Temple and Schur bounds for Mn₄ as a square with coupled diagonals

Sites 1, 3 are Mn³⁺ (s = 2); sites 2, 4 are Mn⁴⁺ (s = 3/2). H = Σ J Sᵢ·Sⱼ over 6 bonds (model values, cm⁻¹):
J = 60 on 1–4, 3–4
J = 50 on 1–2
J = 40 on 2–3
J = 30 on 2–4
J = 10 on 1–3
Bound E(S), the lowest energy of total spin S, and find the ground state's spin.

Bounds are rounded outwards (lower ones down, upper ones up), and the squared elements w and the terms of Schur's sum are rounded up. Errors and differences come from the printed numbers.

With S(…) summing spins, H is H₀ = 10 S₁·S₃ + 60 S(1,3)·S₄ + 40 S(1,3,4)·S₂ plus V = 10 S₁·S₂ − 10 S₂·S₄. If S(1,3) and S(1,3,4) have spins a and b, H₀ has Kambe's levels ε = −25 a(a+1) + 10 b(b+1) + 20 S(S+1) − 247.5. Piece by piece,
  10 S₁·S₂ ≥ −10×(3/2)×(2 + 1) = −45
  −10 S₂·S₄ ≥ −10×(3/2)×(3/2) = −22.5
So V ≥ −45 − 22.5 = −67.5.

By Weyl, a sector's nth level is at least its nth ε − 67.5; ρ is this bound for n = 2. Its first Kambe state has ⟨H⟩ = η ≥ E, where each bond of V adds J × projection factors × the dot product of the groups it joins. V's squared elements w to other states follow from 6j symbols, and only nonzero ones are listed. Temple gives E ≥ η − Σw/(ρ − η) if η < ρ. The Schur complement gives E ≥ L if L < ρ and Σ w/(ε − 67.5 − L) ≤ η − L.

S = 1, 10 multiplets: (a, b) = (4, 5/2) at ε = −620, (3, 3/2) at −470, (3, 5/2) at −420, (2, 1/2) at −350, …
  η = −620 + 10×(5/7)×(−21/4) − 10×(−3/7)×(−21/4) = −680, and ρ = −537.5.
  To (3, 3/2) at −470: w = 10²×27/35 < 77.1429
  To (3, 5/2) at −420: w = 10²×243/560 < 43.3929
  Temple: E ≥ −680 − 120.5358/142.5 ≥ −680.846.
  Schur: L = −680.763 works, as 77.1429/143.263 + 43.3929/193.263 ≤ 0.538471 + 0.224528 = 0.762999 ≤ 0.763.

S = 2, 13 multiplets: (a, b) = (4, 5/2) at ε = −540, (4, 7/2) at −470, (3, 3/2) at −390, (3, 5/2) at −340, …
  η = −540 + 10×(5/7)×(−13/4) − 10×(−3/7)×(−13/4) = −4040/7, between −577.14286 and −577.14285, and ρ = −537.5.
  To (4, 7/2) at −470: w = (10 + 2×10)²×45/98 < 413.27
  To (3, 3/2) at −390: w = 10²×9/5 = 180
  To (3, 5/2) at −340: w = 10²×4563/27440 < 16.63
  To (3, 7/2) at −270: w = 10²×3/686 < 0.43732
  Temple: E ≥ −577.14286 − 610.33732/39.64285 ≥ −592.539.
  Schur: L = −586.98 works, as 413.27/49.48 + 180/129.48 + 16.63/179.48 + 0.43732/249.48 ≤ 8.35227 + 1.39018 + 0.09266 + 0.00176 = 9.83687 ≤ 9.83714.

S = 0, 4 multiplets: (a, b) = (3, 3/2) at ε = −510, (2, 3/2) at −360, (1, 3/2) at −260, (0, 3/2) at −210.
  η = −510 + 10×(4/5)×(−15/4) − 10×(−3/5)×(−15/4) = −562.5, and ρ = −427.5.
  To (2, 3/2) at −360: w = 10²×9/5 = 180
  Temple: E ≥ −562.5 − 180/135 ≥ −563.834.
  Schur: L = −563.821 works, as 180/136.321 ≤ 1.3205 ≤ 1.321.

Diagonalization certifies −680.58815 ≤ E(1) ≤ −680.58814. Errors from that upper end, relative to η − E ≈ −680 + 680.58814 = 0.58814, with Schur and Ritz keeping the lowest Kambe states exactly:
  Weyl: ≥ −687.5 (1175%)
  Temple: ≥ −680.846 (44%)
  1 state: ≥ −680.763 (30%), ≤ −680 (100%)
  2 states: ≥ −680.619 (5.2%), ≤ −680.448 (24%)
  3 states: ≥ −680.58898 (0.14%), ≤ −680.5851 (0.52%)
  5 states: ≥ −680.58817 (<0.01%), ≤ −680.58806 (0.014%)
Second-order perturbation theory, −680 − 77.1429/150 − 43.3929/200 ≈ −680.731, is too low by 24% of η − E.

For other spins Weyl gives E(3) ≥ −487.5 from (4, 5/2), E(4) ≥ −327.5 from (4, 5/2), E(5) ≥ −57.5 from (4, 7/2), and no less for the rest. So S = 1 is lowest, by between −586.98 + 680.58814 = 93.60814 and −577.14285 + 680.58815 = 103.4453 cm⁻¹.